Ground-state bootstrap of a soft mode with two components

On the whole of ℝ², with ħ = 1, H = ½(p_x² + p_y²) + V and
  V = 0.25(x² + y²) − (x² + y²)² + x²y² + 0.25(x² + y²)³ + 3(x + y).
Bound the ground energy E₀ on both sides.

Bounds, including derived ones, are rounded outwards (lower ones down, upper ones up). Widths and growth factors come from the printed numbers, and keep two significant digits.

Expanded, V = 0.25x⁶ + 0.75x⁴y² + 0.75x²y⁴ + 0.25y⁶ − x⁴ − x²y² − y⁴ + 0.25x² + 0.25y² + 3x + 3y. The ground state is invariant under (x, y) → (y, x). The partial derivatives of V are
  V_x = 1.5x⁵ + 3x³y² + 1.5xy⁴ − 4x³ − 2xy² + 0.5x + 3
  V_y = 1.5x⁴y + 3x²y³ + 1.5y⁵ − 2x²y − 4y³ + 0.5y + 3
Stationarity, ⟨[H, O]⟩ = 0, gives
  O = xp_x: ⟨p_x²⟩ = 1.5⟨x⁶⟩ + 3⟨x⁴y²⟩ + 1.5⟨x²y⁴⟩ − 4⟨x⁴⟩ − 2⟨x²y²⟩ + 0.5⟨x²⟩ + 3⟨x⟩
  O = p_x: 1.5⟨x⁵⟩ + 3⟨x³y²⟩ + 1.5⟨xy⁴⟩ − 4⟨x³⟩ − 2⟨xy²⟩ + 0.5⟨x⟩ + 3 = 0
So E₀ = ⟨ε⟩, with ε = x⁶ + 3x⁴y² + 3x²y⁴ + y⁶ − 3x⁴ − 3x²y² − 3y⁴ + 0.5x² + 0.5y² + 4.5x + 4.5y.

Every state has ⟨O†O⟩ ≥ 0, and the ground state also has ⟨O†[H, O]⟩ ≥ 0, as O cannot lower its energy. For O = ∂_x + W, with a polynomial W, these are ⟨P⟩ ≥ 0 and ⟨N⟩ ≥ 0, where
  P = xV_x + W² − W_x, N = ½V_xx − 2WV_x + 0.5|∇W|², and likewise in the other variables.

From below:
  O = ∂_x + 1.14 − 1.3x + 0.315y − 0.544x² − 1.17xy + 0.452y² + 0.49x³ − 0.385x²y + 0.63xy² + 0.094y³: P₁ = 1.7401x⁶ − 0.3773x⁵y + 3.765625x⁴y² − 0.39298x³y³ + 1.82452x²y⁴ + 0.11844xy⁵ + 0.008836y⁶ − 0.53312x⁵ − 0.72772x⁴y + 0.65842x³y² − 1.924512x²y³ + 0.34956xy⁴ + 0.084976y⁵ − 4.978064x⁴ + 2.58266x³y − 3.003426x²y² − 0.90518xy³ + 0.263524y⁴ + 2.5316x³ + 1.82148x²y − 0.4759xy² + 0.49908y³ − 0.52032x² − 2.7166xy + 0.499785y² + 1.124x + 1.8882y + 2.5996
  O = ∂_y + 1.14 + 0.315x − 1.3y + 0.452x² − 1.17xy − 0.544y² + 0.094x³ + 0.63x²y − 0.385xy² + 0.49y³: P₂ = 0.008836x⁶ + 0.11844x⁵y + 1.82452x⁴y² − 0.39298x³y³ + 3.765625x²y⁴ − 0.3773xy⁵ + 1.7401y⁶ + 0.084976x⁵ + 0.34956x⁴y − 1.924512x³y² + 0.65842x²y³ − 0.72772xy⁴ − 0.53312y⁵ + 0.263524x⁴ − 0.90518x³y − 3.003426x²y² + 2.58266xy³ − 4.978064y⁴ + 0.49908x³ − 0.4759x²y + 1.82148xy² + 2.5316y³ + 0.499785x² − 2.7166xy − 0.52032y² + 1.8882x + 1.124y + 2.5996
  ε − 0.5P₁ − 0.5P₂ = 0.125532x⁶ + 0.12943x⁵y + 0.2049275x⁴y² + 0.39298x³y³ + 0.2049275x²y⁴ + 0.12943xy⁵ + 0.125532y⁶ + 0.224072x⁵ + 0.18908x⁴y + 0.633046x³y² + 0.633046x²y³ + 0.18908xy⁴ + 0.224072y⁵ − 0.64273x⁴ − 0.83874x³y + 0.003426x²y² − 0.83874xy³ − 0.64273y⁴ − 1.51534x³ − 0.67279x²y − 0.67279xy² − 1.51534y³ + 0.5102675x² + 2.7166xy + 0.5102675y² + 2.9939x + 2.9939y − 2.5996
This is −4.393 plus a sum of squares, whose exact Gram matrix has size 10.
Hence E₀ ≥ −4.393.

From above:
  O = ∂_x + 3.3x + 1.3y − 0.5xy + 0.5y²: N₃ = 1.5x⁶y − 1.5x⁵y² + 3x⁴y³ − 3x³y⁴ + 1.5x²y⁵ − 1.5xy⁶ − 9.9x⁶ − 3.9x⁵y − 19.8x⁴y² − 7.8x³y³ − 9.9x²y⁴ − 3.9xy⁵ − 4x⁴y + 4x³y² − 2x²y³ + 2xy⁴ + 30.15x⁴ + 10.4x³y + 17.7x²y² + 5.2xy³ + 0.75y⁴ + 0.5x²y − 0.5xy² − 9.175x² + 1.2xy − 3.375y² − 20.45x − 8.15y + 6.54
  O = ∂_y + 1.3x + 3.3y + 0.5x² − 0.5xy: N₄ = −1.5x⁶y + 1.5x⁵y² − 3x⁴y³ + 3x³y⁴ − 1.5x²y⁵ + 1.5xy⁶ − 3.9x⁵y − 9.9x⁴y² − 7.8x³y³ − 19.8x²y⁴ − 3.9xy⁵ − 9.9y⁶ + 2x⁴y − 2x³y² + 4x²y³ − 4xy⁴ + 0.75x⁴ + 5.2x³y + 17.7x²y² + 10.4xy³ + 30.15y⁴ − 0.5x²y + 0.5xy² − 3.375x² + 1.2xy − 9.175y² − 8.15x − 20.45y + 6.54
  −ε − 0.18N₃ − 0.18N₄ + 0.97V_x + 0.97V_y = 0.782x⁶ + 1.404x⁵y + 2.346x⁴y² + 2.808x³y³ + 2.346x²y⁴ + 1.404xy⁵ + 0.782y⁶ + 1.455x⁵ + 1.815x⁴y + 2.55x³y² + 2.55x²y³ + 1.815xy⁴ + 1.455y⁵ − 2.562x⁴ − 2.808x³y − 3.372x²y² − 2.808xy³ − 2.562y⁴ − 3.88x³ − 1.94x²y − 1.94xy² − 3.88y³ + 1.759x² − 0.432xy + 1.759y² + 1.133x + 1.133y + 3.4656
This is 1 plus a sum of squares, whose exact Gram matrix has size 10.
Hence E₀ ≤ −1.

Give weight 1 to x and y and weight 3 to each momentum. Both conditions, for all O up to a total weight, and stationarity, for products of two such O, form a semidefinite program in the moments. Its least and greatest ⟨H⟩ bound E₀, and its duals are checked exactly. The width between the bounds is relative to the zero-point energy, E₀ − min V ≈ 3.07.

constraints | free moments | lower | upper | width | seconds
⟨V⟩ with position moments only | 15 | −7.3195 | none | — | 0.02
weight 3, without ⟨O†[H, O]⟩ ≥ 0 | 14 | −4.39 | none | — | 0.04
weight 3 (12 operators) | 19 | −4.39 | −2.57 | 0.59 | 0.07
weight 4 (21 operators) | 34 | −4.2505 | −4.202 | 0.016 | 0.1
weight 5 (33 operators) | 52 | −4.24525 | −4.2402 | 0.0016 | 0.4
weight 6 (51 operators) | 70 | −4.2447084 | −4.244652 | 1.8×10⁻⁵ | 1
weight 7 (75 operators) | 97 | −4.24470266 | −4.24470254 | 3.9×10⁻⁸ | 3

Trial states give E₀ ≤ −3.71 (Hartree product) and E₀ ≤ −4.24470264 (44 oscillator states a variable). The bootstrap's upper bound passes the first at weight 4.

With constraints left out at weight 5, each bound's distance from the opposite end of the best interval, [−4.24470266, −4.24470264], grows by the factor in brackets:

restriction | lower | upper
momenta appear in no product | −4.2521 (×14) | −3.15 (×240)
no O above weight 3 mixes variables | −4.263 (×33) | −3.82 (×94)
⟨O†O⟩ only without momenta | −5.10 (×1600) | −4.04 (×45)
⟨O†[H, O]⟩ ≥ 0 only to weight 4, stationarity kept | −4.2460 (×2.4) | −4.233 (×2.6)
⟨O†O⟩ only to weight 4 | −4.2464 (×3.1) | −4.219 (×5.7)

The same constraints bound other means. The further columns are uncertified.

mean of | certified at weight 5 | a loose optimum at weight 3, without ⟨O†[H, O]⟩ ≥ 0 | Hartree product state
x | [−0.94301, −0.94207] | −0.93 | −0.63
x² | [1.1645, 1.1666] | 1.14 | 0.58
xy | [0.7357, 0.7408] | 0.71 | 0.74
x⁴ | [2.325, 2.343] | 2.44 | 0.65
p_x² | [1.4409, 1.4460] | 1.31 | 1.38

The covariance of x and y is in [−0.1536, −0.1466], so they are anticorrelated. O = x − y + 0.06x² − 0.06y² − 0.06x³ + 0.14x²y − 0.14xy² + 0.06y³ has zero mean, ⟨O[H, O]⟩ ≤ 0.552 and ⟨O²⟩ ≥ 0.4869, so E₁ − E₀ ≤ 1.134 (diagonalization gives 1.121). The variance of x is at least 0.275, so the dipole sum rule makes its polarizability at least 4 × 0.275² ≥ 0.302.